Combining N-representability conditions on a budget: 8 electrons in 7 orbitals of the cation C=C([CH2+])Cl

The cation C₃H₄Cl⁺ (SMILES C=C([CH2+])Cl, with its heavy atoms numbered from the left). It lies in the yz plane. Bond lengths in Å: C2–C3 1.39; C2–Cl 1.72. We keep 8 electrons in 7 localized RHF/cc-pVDZ orbitals, and freeze the other 30. Filled in the mean field: 1 = s(Cl), 2 = σ(C2–Cl), 3 = py(Cl), 4 = px(Cl). Empty: 5 = πx*(C2–C3), 6 = σ*(C2–Cl), 7 = outer dxy(Cl). Outer orbitals lie beyond the valence shells.

H = Σ h_pq E_pq + ½ Σ (pq|rs)(E_pq E_rs − δ_qr E_ps), where E_pq = a_p†a_q + b_p†b_q, and a and b annihilate up and down electrons. Our bounds are for this finite model, defined by these rounded integrals, with h_pq = h_qp, (pq|rs) = (qp|rs) = (rs|pq) and all others zero. Repulsion integrals under 3 were replaced by their mean field. All energies are in millihartree.
h11 = −4409, h22 = −4166, h33 = −3880, h44 = −3862, h55 = −1941, h66 = −3220, h77 = −3074, h12 = −304, h16 = 125, h26 = 442, h45 = 155, h57 = 9
(11|11) = 620, (11|22) = 406, (11|33) = 522, (11|44) = 518, (11|55) = 196, (11|66) = 415, (11|77) = 553, (22|22) = 660, (22|33) = 437, (22|44) = 436, (22|55) = 312, (22|66) = 568, (22|77) = 441, (33|33) = 528, (33|44) = 468, (33|55) = 215, (33|66) = 413, (33|77) = 531, (44|44) = 523, (44|55) = 217, (44|66) = 412, (44|77) = 528, (55|55) = 519, (55|66) = 317, (55|77) = 213, (66|66) = 547, (66|77) = 419, (77|77) = 594
(12|12) = 24, (13|13) = 104, (14|14) = 102, (16|16) = 51, (17|17) = 56, (23|23) = 29, (24|24) = 30, (25|25) = 9, (26|26) = 138, (27|27) = 11, (34|34) = 29, (36|36) = 21, (37|37) = 90, (45|45) = 8, (46|46) = 20, (47|47) = 89, (56|56) = 10, (67|67) = 12
(11|12) = −10, (11|16) = 36, (11|26) = −105, (11|45) = −38, (22|12) = 44, (22|16) = −74, (22|26) = 30, (22|45) = −3, (33|12) = 24, (33|16) = −17, (33|26) = −84, (33|45) = −26, (44|12) = 23, (44|16) = −17, (44|26) = −82, (44|45) = −32, (55|12) = 5, (55|13) = 7, (55|16) = −30, (55|23) = 7, (55|26) = 70, (55|45) = 31, (55|47) = 7, (55|57) = 4, (66|12) = 19, (66|16) = −47, (66|26) = 47, (66|45) = −5, (77|12) = 25, (77|16) = −19, (77|26) = −92, (77|45) = −34
(12|16) = −31, (12|26) = −17, (13|23) = 26, (13|36) = −20, (13|47) = 82, (13|57) = −10, (14|15) = −14, (14|24) = 26, (14|25) = 3, (14|37) = 82, (14|46) = −19, (14|56) = 4, (15|24) = −3, (15|37) = −11, (16|26) = −13, (16|45) = −4, (17|27) = 11, (17|34) = 38, (17|35) = −5, (17|67) = −13, (23|36) = −21, (23|47) = 27, (24|25) = 6, (24|37) = 28, (24|46) = −20, (24|56) = 8, (25|37) = 3, (25|56) = 9, (26|45) = 19, (27|34) = 11, (27|67) = −11, (34|35) = −3, (34|67) = −12, (36|47) = −22, (37|46) = −21, (37|56) = 5, (47|57) = −10

What is the best lower bound on the energy E of the lowest singlet that we can find, if the conditions that we add to P, Q and G may cost 1500 in all? The variational 2-RDM (two-electron reduced density matrix) lower bound, or bootstrap, is a semidefinite program. Its unknowns are the one- and two-body moments (expectation values), and it minimizes ⟨H⟩ under conditions that the true state meets. The moments that it finds, the minimizer, need not be those of any state. They can be taken real, and averaged over spin rotations and the changes of orbitals' signs that leave H unchanged. We start with the sum rules ⟨N⟩ = 8, ⟨E_pq N⟩ = 8⟨E_pq⟩ and ⟨S²⟩ = 0, and with ⟨O†O⟩ ≥ 0 for every O that removes two electrons (the P condition), adds two (Q) or moves one (G).

For orbital 1, say, α1 = a1†a1, β1 = b1†b1, α1′ = 1 − α1, n1 = E11, m1 = 2 − n1, S1 is its spin, and z1, s1 and d1 project on zero, single and double occupation. A configuration lists the number of electrons in each orbital. The upper bound comes from a trial state, here the lowest singlet eigenvector, at −19817.009. Its main configurations, with their weights rounded down, are 2222000 98.4%, 2022020 0.79%, 2202002 0.17%, 2220002 0.16%, 1122020 0.09%, 2121110 0.09%. Numbers are computed in floating point unless they are called proved. Proved bounds are rounded outwards. Unproved energies and gains can be off by 1 in their last digit, as we round them so that they add up. Working uses the printed numbers, an expectation value given without working uses the unrounded moments, and a 0 may be a small number rounded.

P, Q and G give −19820.213, which leaves a gap of 3.204. We show a few of the moments, rounded, in units of 10⁻⁴. We mostly pick ones that differ a lot from the trial state's, or that a test below depends on.
moment | meaning | trial state | minimizer
n5 | electrons in πx*(C2–C3) | 16 | 72
m3n7 | holes in py(Cl) times electrons in outer dxy(Cl) | 80 | 133
m4n7 | holes in px(Cl) times electrons in outer dxy(Cl) | 77 | 126
n5n7 | electrons in πx*(C2–C3) times electrons in outer dxy(Cl) | 2 | 93
n6n7 | electrons in σ*(C2–Cl) times electrons in outer dxy(Cl) | 10 | 111
E52E64 | electrons from σ(C2–Cl) to πx*(C2–C3) and from px(Cl) to σ*(C2–Cl) | 271 | 22
E63E74 | electrons from py(Cl) to σ*(C2–Cl) and from px(Cl) to outer dxy(Cl) | 313 | 600
Against the trial state, the minimizer changes the terms of H that move no electrons by +3.92. Among the others, it saves most on moving two electrons from py(Cl) and px(Cl) to σ*(C2–Cl) and outer dxy(Cl) (−1.97), then two electrons from σ(C2–Cl) and px(Cl) to πx*(C2–C3) and σ*(C2–Cl) (−0.83), then two electrons from s(Cl) and py(Cl) to πx*(C2–C3) and outer dxy(Cl) (−0.75).
With K = n5 + n6 + n7 electrons excited, ⟨K(K − 1)⟩/⟨K⟩ would be 1 for double excitations alone. It is 1.00 in the trial state and 1.98 in the minimizer, whose excitations come in larger bunches.

Erdahl's T1 condition is ⟨O†O + OO†⟩ ≥ 0 for any sum O of products of three annihilators. The three-body terms cancel. T2 is like T1, but for products of a creator followed by two annihilators. The negative eigenvalues of the whole T1 matrix, over spin orbitals, add up to −740 in those units, with most weight on products of the orbitals 347 (11%), 256 (7%), 247 (6%) and 356 (6%). Those of T2 add up to −3782, led by 6†27 (3%), 6†47 (3%), 7†37 (3%) and 7†56 (3%).

To find the numbered tests, we scan thousands of simple inequalities at the minimizer, and pick a few that it breaks, favouring short ones with a large estimated gain.

(1) An odd number of electrons in py(Cl), px(Cl) and outer dxy(Cl) leaves a net spin. With Y = m3 + m4 − n7 − 1 and T = S3 + S4 + S7, Y + 2Tz is odd, so its square is at least 1, and averaging over rotations gives 3Y² + 4T² ≥ 3.
⟨Y²⟩ = ⟨1 − m3 − m4 + 3 n7 + 2 z3 + 2 z4 + 2 d7 + 2 m3m4 − 2 m3n7 − 2 m4n7⟩ = 10000 − 79 − 87 + 3(89) + 2(26) + 2(29) + 2(45) + 2(61) − 2(133) − 2(126) = 9905
⟨T²⟩ = ⟨¾ s3 + ¾ s4 + ¾ s7 + 2 S3·S4 + 2 S3·S7 + 2 S4·S7⟩ = ¾(26) + ¾(29) + ¾(0) + 2(−12) + 2(−1) + 2(1) = 17.25
⟨3Y² + 4T² − 3⟩ = 3(9905) + 4(17.25) − 30000 = −216, which is impossible. The trial state gives 66.

(2) X = m3 + m4 − n7, or 4 less the electrons in py(Cl), px(Cl) and outer dxy(Cl), takes integer values, so X² ≥ X.
⟨X⟩ = ⟨m3 + m4 − n7⟩ = 79 + 87 − 89 = 77
⟨X²⟩ = ⟨m3 + m4 + n7 + 2 z3 + 2 z4 + 2 d7 + 2 m3m4 − 2 m3n7 − 2 m4n7⟩ = 79 + 87 + 89 + 2(26) + 2(29) + 2(45) + 2(61) − 2(133) − 2(126) = 59
⟨½X(X − 1)⟩ = ½(59) − ½(77) = −9, which is impossible. The trial state gives 12.2. Mixing in 9/21.2 ≈ 42% of the trial state would repair it, so alone it can close at most that much of the gap.

(3) This tests a diagonal element of T1 on py(Cl), px(Cl) and outer dxy(Cl), with u = a3a4b7, writing (u,v) for ⟨u†v + vu†⟩.
(u,u) = ⟨α3α4β7 + α3′α4′β7′⟩ = ⟨½ n7 + ¼ m3m4 − ¼ m3n7 − ¼ m4n7 + ⅓ S3·S4 − ⅓ S3·S7 − ⅓ S4·S7⟩ = ½(89) + ¼(61) − ¼(133) − ¼(126) + ⅓(−12) − ⅓(−1) − ⅓(1) = −9, which is impossible. The trial state gives 3.3.

Braces limit O to some orbitals. Three sets in braces give the orbitals for each of O's three factors. Doublet or quartet limits O to that spin. We can ask that a few orbitals have a positive reduced density matrix, with only the electron numbers and spins that the other orbitals can complete. Its higher moments are new unknowns, shared with any other condition on those orbitals.
A condition's cost is its number of Lagrange multipliers: one for an equation or inequality, and r(r + 1)/2 for each spin block with r rows, which makes 3724 for P, Q and G. Its least eigenvalue is that of its matrix at the current minimizer, in the moments' units, with a row for each distinct product of operators. Its gain is the rise in the bound when we add it and solve again. A density matrix has a row for each allowed state. Higher moments are chosen to make the least eigenvalue as large as possible, even where kept conditions share them.
These are the candidates, each tried on its own. Some come from the tests. The others are of types drawn at random, with any orbitals picked from many choices for a large estimated gain, at this minimizer or at the one with another candidate added.
condition | cost | least eigenvalue | gain
(a) (2) alone | 1 | – | 0.022
(b) density matrix of {3,4,7} | 105 | −1.0 | 0.669
(c) T1 on {3,4,6,7} | 220 | −11 | 0.488
(d) T2 on {6,7}†{4,7}{3,6,7} | 308 | −21 | 0.936
(e) density matrices of {1,2,5}, {1,2,7}, {2,6,7} and {3,4,5} | 420 | −1.4 | 0.629
(f) quartet T2 on {1,2,3,6,7}†{3,5,7}{4,5,7} | 465 | −18 | 0.695
(g) quartet T1 | 630 | −14 | 0.720
(h) T1 on {2,3,4,6,7} | 875 | −17 | 0.856

Do the gains add? We try some pairs.
conditions | cost | sum of their gains | gain together
(a) and (e) | 421 | 0.651 | 0.689
(a) and (g) | 631 | 0.742 | 0.720
(b) and (c) | 325 | 1.157 | 0.677
(b) and (d) | 413 | 1.605 | 1.147
(b) and (g) | 735 | 1.389 | 1.275
(b) and (h) | 980 | 1.525 | 0.917
(c) and (h) | 1095 | 1.344 | 0.856
(d) and (f) | 773 | 1.631 | 1.079
(d) and (g) | 938 | 1.656 | 1.201
(e) and (g) | 1050 | 1.349 | 1.185
(f) and (g) | 1095 | 1.415 | 0.950
(f) and (h) | 1340 | 1.551 | 1.394
Of these pairs, (b) and (h) overlap most, by 0.608. (a) and (e) help each other most, by 0.038.

These are all the combinations that fit the budget and leave no room for another candidate.
conditions | cost | sum of their gains | gain together
(a), (b), (c), (d) and (e) | 1054 | 2.744 | 1.551
(a), (b), (c), (d) and (f) | 1099 | 2.810 | 1.327
(a), (b), (c), (d) and (g) | 1264 | 2.835 | 1.468
(a), (b), (c), (e) and (f) | 1211 | 2.503 | 1.574
(a), (b), (c), (e) and (g) | 1376 | 2.528 | 1.614
(a), (b), (c), (f) and (g) | 1421 | 2.594 | 1.465
(a), (b), (c) and (h) | 1201 | 2.035 | 0.917
(a), (b), (d), (e) and (f) | 1299 | 2.951 | 1.669
(a), (b), (d), (e) and (g) | 1464 | 2.976 | 1.819
(a), (b), (d) and (h) | 1289 | 2.483 | 1.255
(a), (b), (e) and (h) | 1401 | 2.176 | 1.533
(a), (b), (f) and (h) | 1446 | 2.242 | 1.400
(a), (c), (d), (e) and (f) | 1414 | 2.770 | 1.638
(a), (c), (d) and (h) | 1404 | 2.302 | 1.253
(a), (d), (f) and (g) | 1404 | 2.373 | 1.265
We keep (a), (b), (d), (e) and (g). Adding up the separate gains would have made the same choice.

The gap is now 1.385. What is still wrong with the minimizer?
moment | meaning | trial state | minimizer
m3n5 | holes in py(Cl) times electrons in πx*(C2–C3) | 2 | 32
n5n7 | electrons in πx*(C2–C3) times electrons in outer dxy(Cl) | 2 | 41
n6n7 | electrons in σ*(C2–Cl) times electrons in outer dxy(Cl) | 10 | 47
E51E73 | electrons from s(Cl) to πx*(C2–C3) and from py(Cl) to outer dxy(Cl) | 200 | 434
E63E74 | electrons from py(Cl) to σ*(C2–Cl) and from px(Cl) to outer dxy(Cl) | 313 | 420
Against the trial state, the minimizer changes the terms of H that move no electrons by +2.11. Among the others, it saves most on moving two electrons from s(Cl) and py(Cl) to πx*(C2–C3) and outer dxy(Cl) (−0.58), then two electrons from py(Cl) and px(Cl) to σ*(C2–Cl) and outer dxy(Cl) (−0.50), then a pair from s(Cl) to outer dxy(Cl) (−0.40).
⟨K(K − 1)⟩/⟨K⟩ is 1.51, against 1.00 in the trial state.

The negative eigenvalues of T1 add up to −157, led by 347 (7%), 345 (7%), 467 (6%) and 377 (6%). Those of T2 add up to −1160, led by 7†45 (4%), 7†35 (3%), 7†37 (3%) and 3†37 (2%).

T2′ extends T2 by letting each of its two squares add its own single annihilators, on any of the same orbitals, to O.
Leaving out each addition in turn would lose 0.000, 0.177, 0.213, 0.351 and 0.269. So (2) could now be dropped. For comparison, P, Q and G would leave 1.040 with all of T1 at a cost of 6958, or 0.014 with all of T2′ at a cost of 74781.

For the conditions that we kept, the Lagrange multipliers write H as a constant plus terms with nonnegative expectation values (a sum-of-squares certificate, too long to print). Rounding them and the trial state, checking in exact arithmetic and rounding the result outwards proves −19818.394 ≤ E ≤ −19817.008.
Evaluating the certificate in the trial state shows where the remaining gap is, rounded so as to add up: 0.067 in P, 0.201 in Q, 0.364 in G, 0.207 in the density matrix of {3,4,7}, 0.264 in T2 on {6,7}†{4,7}{3,6,7}, 0.165 in the density matrices of {1,2,5}, {1,2,7}, {2,6,7} and {3,4,5} and 0.117 in quartet T1. The other condition has under 0.001.